Particular solutions in a convex pentagon

The vertices are A(0, 0), B(4, 0), C(5, 3), D(1, 5) and E(0, 1), anticlockwise. Enclose the lowest eigenvalues of the continuum −∇² with hard walls.

Bounds are rounded outwards (lower ones down, upper ones up), and the relative error ε is rounded up.

In polar coordinates about a corner, with θ = 0 on the next side and continuous across the polygon, write [ν] = J_ν(1.07r) sin νθ. If ν is a multiple of 180°/angle, this vanishes on both adjacent sides. The sum u of the terms below solves −∇²u = 1.07²u exactly, and is fitted to be small on the walls. Every fit starts from an accurate finite-element estimate of the level.

corner | angle | terms | r, θ at (2.5, 2) | value there
A | 90° | −3.39[2] + 1.24[4] | 3.202, 38.7° | −1.442
B | 108.43° | 1.92[1.660] − 0.91[3.320] − 2.55[4.980] | 2.500, 55.3° | 1.061
C | 98.13° | −0.23[1.834] + 0.75[3.669] − 0.07[5.503] | 2.693, 48.4° | −0.108
D | 77.47° | 1.65[2.323] + 0.11[4.647] | 3.354, 40.6° | 0.761
E | 165.96° | 0.95[1.085] − 1.34[2.169] − 0.69[3.254] − 1.98[4.338] + 0.45[5.423] | 2.693, 111.8° | 0.729

side | u at its midpoint, corner by corner | proved bound on its size along the side
AB | −0.3227 + 0.0752 + 0.2468 = −0.0007 | 0.0052
BC | 0.4281 + 0.0534 − 0.4872 = −0.0057 | 0.0069
CD | −0.0357 − 0.3489 + 0.3728 = −0.0118 | 0.013
DE | −0.6562 + 0.3669 + 0.2904 = 0.0011 | 0.0078
EA | −0.04861 + 0.02441 + 0.02422 = 0.00002 | 0.00037

On the disc of radius 2 about (2.5, 2), the angular mean of u is 1.001 J₀(1.07r), whose square integrates to 1.001²π×2²(J₀² + J₁²), with J₀ = 0.144 and J₁ = 0.564 at the rim. So ‖u‖ ≥ 2.06. Then ε = (wall maximum)√area/‖u‖ ≤ 0.013√17.5/2.06 ≤ 0.027, and Moler–Payne puts a level between 1.07²/(1 ± ε), in [1.114, 1.177]. It is λ₁, since finite elements prove λ₂ ≥ 2.76. Longer sums, with the wavenumber refitted, give:

terms | relative error ε | lower | upper | time
16 | 0.025 | 1.112 | 1.170 | 0.1 s
24 | 0.00090 | 1.1391 | 1.1412 | 0.2 s
32 | 2.9×10⁻⁵ | 1.140106 | 1.140173 | 0.2 s
40 | 2.9×10⁻⁶ | 1.1401366 | 1.1401433 | 0.3 s
48 | 5.3×10⁻⁷ | 1.1401393 | 1.1401406 | 0.4 s

With one corner left out and all 32 terms placed at the others, ε is 0.0072 without E (ν = 1.085), 0.0047 without B (ν = 1.660), 0.0015 without C (ν = 1.834), 0.00055 without D (ν = 2.323) and 0.00043 without A (ν = 2).

Higher levels are enclosed in the same way, and numbered by finite-element bounds on their neighbours.

level | the one before ≤ | the next ≥ | ε, 48 terms | enclosure
2 | 1.15 | 2.82 | 3.6×10⁻⁶ | 2.793137 to 2.793158
3 | 2.80 | 4.57 | 1.3×10⁻⁶ | 2.8479035 to 2.8479110
4 | 2.85 | 5.36 | 7.8×10⁻⁶ | 4.649900 to 4.649973